A wire network of six cells at flux 1/5 per square

· · 1 ·
2 3 4 5
2 6 4 ·

Equal digits mark the unit squares of one cell, and thin wires follow the cells' outlines. With f = 1/5 flux quanta per square, bound the lowest eigenvalue λ of (−i d/ds − a)², where a is the vector potential along a wire and junctions are Kirchhoff. In a superconductor, λ sets the Little–Parks shift of Tc.

Bounds are rounded outwards (lower ones down, upper ones up). Percentages come from the printed bounds.

From the picture's lower left corner, the junctions are at A(1, 2), B(2, 2), C(3, 2), D(1, 1), E(2, 1), F(3, 1), G(1, 0), H(2, 0). A ring of length P whose flux is δ from an integer costs at least (2πδ/P)². Share out each wire's kinetic energy among rings:

cells enclosed | wires | P | flux | level | share | share×level ≥
1 | BC BC′ | 4 | 1/5 | π²/100 | 1/2 | 0.0493
5 | CF CF′ | 4 | 1/5 | π²/100 | 1/2 | 0.0493
1, 4 | BC′ BE CF EH FH | 8 | 3/5 | π²/100 | 1/6 | 0.0164
2, 3 | AB AG BE DE DG | 8 | 3/5 | π²/100 | 1/3 | 0.0328
2, 6 | AD AG DE EH GH | 8 | 3/5 | π²/100 | 1/3 | 0.0328
3, 4 | AB AD BC CF DE EH FH | 8 | 3/5 | π²/100 | 1/6 | 0.0164
3, 6 | AB AD BE DG EH GH | 6 | 2/5 | 4π²/225 | 1/6 | 0.0292
4, 5 | BC BE CF′ EH FH | 8 | 3/5 | π²/100 | 1/6 | 0.0164
4, 6 | BC BE CF DE DG FH GH | 8 | 3/5 | π²/100 | 1/6 | 0.0164
1, 2, 3, 4, 5, 6 | AB AG BC′ CF′ FH GH | 14 | 8/5 | 4π²/1225 | 1/3 | 0.0107

No wire's shares may exceed 1 in all, and each wire collects share×level from every ring through it. The phase θ is for later.

wire | cells beside it | ℓ | θ = 2πf∫x dy | share used | cost per probability
AB | 3 | 1 | 0 | 1 | 0.0328 + 0.0164 + 0.0292 + 0.0107 = 0.0891
AD | 2, 3 | 1 | −2π/5 | 2/3 | 0.0328 + 0.0164 + 0.0292 = 0.0784
AG | 2 | 4 | 0 | 1 | 0.0328 + 0.0328 + 0.0107 = 0.0763
BC | 1, 4 | 1 | 0 | 1 | 0.0493 + 0.0164 + 0.0164 + 0.0164 = 0.0985
BC′ | 1 | 3 | −2π/5 | 1 | 0.0493 + 0.0164 + 0.0107 = 0.0764
BE | 3, 4 | 1 | −4π/5 | 1 | 0.0164 + 0.0328 + 0.0292 + 0.0164 + 0.0164 = 0.1112
CF | 4, 5 | 1 | −6π/5 | 1 | 0.0493 + 0.0164 + 0.0164 + 0.0164 = 0.0985
CF′ | 5 | 3 | −8π/5 | 1 | 0.0493 + 0.0164 + 0.0107 = 0.0764
DE | 3, 6 | 1 | 0 | 1 | 0.0328 + 0.0328 + 0.0164 + 0.0164 = 0.0984
DG | 2, 6 | 1 | −2π/5 | 2/3 | 0.0328 + 0.0292 + 0.0164 = 0.0784
EH | 4, 6 | 1 | −4π/5 | 1 | 0.0164 + 0.0328 + 0.0164 + 0.0292 + 0.0164 = 0.1112
FH | 4 | 2 | −6π/5 | 1 | 0.0164 + 0.0164 + 0.0164 + 0.0164 + 0.0107 = 0.0763
GH | 6 | 1 | 0 | 1 | 0.0328 + 0.0292 + 0.0164 + 0.0107 = 0.0891

The cheapest wire bounds the whole, so λ ≥ 0.0763, set by AG and FH. From above, London's trial state has constant modulus. If its phase winds (0, 0, 0, 1, 0, 0) times around the cells, its loop currents 2πj obey Kirchhoff's equations, with lengths as resistances and winding − flux as the source:

4j₁ − j₄ = −1/5
6j₂ − j₃ − j₆ = −2/5
−j₂ + 4j₃ − j₄ − j₆ = −1/5
−j₁ − j₃ + 6j₄ − j₅ − j₆ = 1 − 2/5
−j₄ + 4j₅ = −1/5
−j₂ − j₃ − j₄ + 4j₆ = −1/5

Thus j = (−13, −35, −29, 24, −13, −29)/380, and Σj×(right side) = 113/950. Times 4π², over the total length 21, this gives λ ≤ 0.2237. The windings (0, 1, 0, 1, 0, 0) give the next-lowest value, 0.2360.

Solving on each wire gives an exact count. The levels below k² number Σ⌊kℓ/π⌋ plus the negative pivots of the Hermitian matrix with diagonal Σ cot kℓ and off-diagonals −Σexp(iθ)/sin kℓ.

Here every kℓ is below π, so only the pivots count.

k | pivots, A to H | count
0.4269 | 4.26, 5.52, 3.46, 4.74, 3.41, 0.334, 2.83, 0.0071 | 0
0.427 | 4.26, 5.52, 3.46, 4.73, 3.41, 0.332, 2.83, −0.0061 | 1

The count gives 0.182243 ≤ λ ≤ 0.182329. The rings reach 42% of that upper bound, and London's exceeds it by 23%.

The three methods at this and other fields:

flux f | rings' bound, best shares | λ | London's bound | windings
1/16 | 0.0211 | 0.0367 to 0.0368 | 0.0373 | (0, 0, 0, 0, 0, 0)
1/8 | 0.0748 | 0.129 to 0.130 | 0.150 | (0, 0, 0, 0, 0, 0)
3/16 | 0.0857 | 0.173 to 0.174 | 0.212 | (0, 0, 0, 1, 0, 0)
1/5 | 0.0795 | 0.182243 to 0.182329 | 0.224 | (0, 0, 0, 1, 0, 0)
1/4 | 0.106 | 0.190 to 0.191 | 0.201 | (0, 1, 0, 1, 0, 0)
3/8 | 0.103 | 0.240 to 0.241 | 0.323 | (0, 1, 0, 1, 0, 0)
1/2 | 0.131 | 0.206 to 0.207 | 0.423 | (0, 1, 0, 1, 1, 1)